An expectation value from energy bounds for a quartic potential with a 1/r⁴ core in two dimensions

(a) A particle in two dimensions has H = −∇² + V with V = r⁴/2 + 1/(4r⁴) (ħ²/2m = 1). E₀ is its lowest energy. Enclose ⟨r⟩₀, the average in the eigenstate of energy E₀.
(b) As in (a), with V = r⁴ + 1/(4r⁴).
(c) As in (a), with V = 2r⁴ + 1/(4r⁴).

Bounds are rounded outwards (lower ones down, upper ones up). Gaps and percentages come from the rounded numbers as printed.

(a) The ground state has no node, so work among radial states. Here ∇²ψ = ψ″ + ψ′/r, with weight r.

If H + λO ≥ e, then E₀ + λ⟨O⟩₀ ≥ e. With an upper bound on E₀, each sign of λ bounds ⟨O⟩₀ from one side. Here O = r. Take ψ = φ = r² e^(−r²), so that ψ′/φ = 2/r − 2r. Averaging over the normalized φ², ⟨rⁿ⁺²⟩/⟨rⁿ⟩ = (n + 6)/4, so ⟨1/r⁴⟩ = 2, ⟨1/r²⟩ = 1, ⟨r²⟩ = 3/2 and ⟨r⁴⟩ = 3. Then
  kinetic = ⟨4r² − 8 + 4/r²⟩ = 6 − 8 + 4 = 2
  potential = ⟨r⁴/2 + 1/(4r⁴)⟩ = 3/2 + 1/2 = 2
and E₀ ≤ 2 + 2 = 4.

For real W(r), integrating ‖ψ′ + Wψ‖² by parts gives H = A†A + U, with A = d/dr + W and U = V + div W − W², where div W = W′ + W/r (it is enough to treat ψ that vanish near r = 0). As A†A ≥ 0, H ≥ inf U, and a number lies under U if the difference can be written with no negative term.

With λ = 3, V becomes r⁴/2 + 3r + 1/(4r⁴). For W = 17r/10 − 4/(5r) − 7/(20r²),
  div W = 17/5 + 7/(20r³) and W² = 289r²/100 − 68/25 − 119/(100r) + 16/(25r²) + 14/(25r³) + 49/(400r⁴)
  U = r⁴/2 − 289r²/100 + 3r + 153/25 + 119/(100r) − 16/(25r²) − 21/(100r³) + 51/(400r⁴)
  r⁴(U − 281/40) = r⁸/2 − 289r⁶/100 + 3r⁵ − 181r⁴/200 + 119r³/100 − 16r²/25 − 21r/100 + 51/400 = (r − 1/2)²[(r − 4/3)²(r⁴/2 + 11r³/6 + 297r²/200 + 716r/675 + 17651/64800) + 1579r/64800 + 1877/72900] + 41r²/3200 + 13r/3200 ≥ 0
so H + 3O ≥ 281/40 = 7.025. Hence ⟨O⟩₀ ≥ (281/40 − 4)/3 = 121/120 > 1.008.

With λ = −3, V becomes r⁴/2 − 3r + 1/(4r⁴). For W = 7r²/10 − 7/(10r),
  div W = 21r/10 and W² = 49r⁴/100 − 49r/50 + 49/(100r²)
  U = r⁴/100 + 2r/25 − 49/(100r²) + 1/(4r⁴)
  r⁴(U + 1/5) = r⁸/100 + 2r⁵/25 + r⁴/5 − 49r²/100 + 1/4 = (r − 1)²[(1/4)(r + 1)² + r²(r − 1)²(r²/100 + r/25 + 1/100) + r⁴/25] + r⁶/20 ≥ 0
so H − 3O ≥ −1/5 = −0.2. Hence ⟨O⟩₀ ≤ (−1/5 − 4)/(−3) = 7/5 = 1.4.

So 1.008 ≤ ⟨r⟩₀ ≤ 1.400, a gap of 108% of the observable's standard deviation (0.363). Numerically (uncertified) ⟨r⟩₀ ≈ 1.1615. On the same scale the lower bound misses it by 42%, and the upper by 66%.

(b) Take ψ = φ = r² e^(−5r²/4), so that ψ′/φ = 2/r − 5r/2. Averaging over the normalized φ², ⟨rⁿ⁺²⟩/⟨rⁿ⟩ = (n + 6)/5, so ⟨1/r⁴⟩ = 25/8, ⟨1/r²⟩ = 5/4, ⟨r²⟩ = 6/5 and ⟨r⁴⟩ = 48/25. Then
  kinetic = ⟨25r²/4 − 10 + 4/r²⟩ = 15/2 − 10 + 5 = 5/2
  potential = ⟨r⁴ + 1/(4r⁴)⟩ = 48/25 + 25/32 = 2161/800
and E₀ ≤ 5/2 + 2161/800 = 4161/800 < 5.202. That decimal is used below.

With λ = 5, V becomes r⁴ + 5r + 1/(4r⁴). For W = 43r/20 − 4/(5r) − 7/(20r²),
  div W = 43/10 + 7/(20r³) and W² = 1849r²/400 − 86/25 − 301/(200r) + 16/(25r²) + 14/(25r³) + 49/(400r⁴)
  U = r⁴ − 1849r²/400 + 5r + 387/50 + 301/(200r) − 16/(25r²) − 21/(100r³) + 51/(400r⁴)
  r⁴(U − 197/20) = r⁸ − 1849r⁶/400 + 5r⁵ − 211r⁴/100 + 301r³/200 − 16r²/25 − 21r/100 + 51/400 = (r − 1/2)²[r(r − 11/10)²(r³ + 16r²/5 + 783r/400 + 164/125) + (5069/20000)(r − 5/4)² + 13471r/200000 + 457/12800] + (1/64)(r − 43/40)² + 31/20480 ≥ 0
so H + 5O ≥ 197/20 = 9.85. Hence ⟨O⟩₀ ≥ (197/20 − 5.202)/5 = 581/625 > 0.929.

With λ = −5, V becomes r⁴ − 5r + 1/(4r⁴). For W = 39r²/40 − 33/(40r),
  div W = 117r/40 and W² = 1521r⁴/1600 − 1287r/800 + 1089/(1600r²)
  U = 79r⁴/1600 − 373r/800 − 1089/(1600r²) + 1/(4r⁴)
  r⁴(U + 527/600) = 79r⁸/1600 − 373r⁵/800 + 527r⁴/600 − 1089r²/1600 + 1/4 = (r − 1)²[(79/1600)r⁴(r + 1)² + (79/800)r²(r − 215/158)² + 299r²/30336 + 157r/240 + 11/192] + (1813/4800)(r − 5/7)² ≥ 0
so H − 5O ≥ −527/600 > −0.879. Hence ⟨O⟩₀ ≤ (−527/600 − 5.202)/(−5) = 18241/15000 < 1.217.

So 0.929 ≤ ⟨r⟩₀ ≤ 1.217, a gap of 89% of the observable's standard deviation (0.322). Numerically (uncertified) ⟨r⟩₀ ≈ 1.0502. On the same scale the lower bound misses it by 38%, and the upper by 52%.

(c) Take ψ = φ = r² e^(−3r²/2), so that ψ′/φ = 2/r − 3r. Averaging over the normalized φ², ⟨rⁿ⁺²⟩/⟨rⁿ⟩ = (n + 6)/6, so ⟨1/r⁴⟩ = 9/2, ⟨1/r²⟩ = 3/2, ⟨r²⟩ = 1 and ⟨r⁴⟩ = 4/3. Then
  kinetic = ⟨9r² − 12 + 4/r²⟩ = 9 − 12 + 6 = 3
  potential = ⟨2r⁴ + 1/(4r⁴)⟩ = 8/3 + 9/8 = 91/24
and E₀ ≤ 3 + 91/24 = 163/24 < 6.792.

With λ = 7, V becomes 2r⁴ + 7r + 1/(4r⁴). For W = 8r/3 − 3/(4r) − 5/(12r²),
  div W = 16/3 + 5/(12r³) and W² = 64r²/9 − 4 − 20/(9r) + 9/(16r²) + 5/(8r³) + 25/(144r⁴)
  U = 2r⁴ − 64r²/9 + 7r + 28/3 + 20/(9r) − 9/(16r²) − 5/(24r³) + 11/(144r⁴)
  r⁴(U − 51/4) = 2r⁸ − 64r⁶/9 + 7r⁵ − 41r⁴/12 + 20r³/9 − 9r²/16 − 5r/24 + 11/144 = (r − 1)²[r(r − 2/5)²(2r³ + 28r²/5 + 686r/225 + 2611/1125) + (557/900)(r − 7/20)² + 1423r/225000 + 23/40000] ≥ 0
so H + 7O ≥ 51/4 = 12.75. Hence ⟨O⟩₀ ≥ (51/4 − 163/24)/7 = 143/168 > 0.851.

With λ = −7, V becomes 2r⁴ − 7r + 1/(4r⁴). For W = 7r²/5 − 4/(5r),
  div W = 21r/5 and W² = 49r⁴/25 − 56r/25 + 16/(25r²)
  U = r⁴/25 − 14r/25 − 16/(25r²) + 1/(4r⁴)
  r⁴(U + 23/25) = r⁸/25 − 14r⁵/25 + 23r⁴/25 − 16r²/25 + 1/4 = r(r − 1)²[(r − 1)²(r³/25 + 4r²/25 + 2r/5 + 6/25) + 2r/25 + 4/25] + (4/25)(r − 5/4)² ≥ 0
so H − 7O ≥ −23/25 = −0.92. Hence ⟨O⟩₀ ≤ (−23/25 − 163/24)/(−7) = 661/600 < 1.102.

So 0.851 ≤ ⟨r⟩₀ ≤ 1.102, a gap of 88% of the observable's standard deviation (0.285). Numerically (uncertified) ⟨r⟩₀ ≈ 0.9501. On the same scale the lower bound misses it by 35%, and the upper by 53%.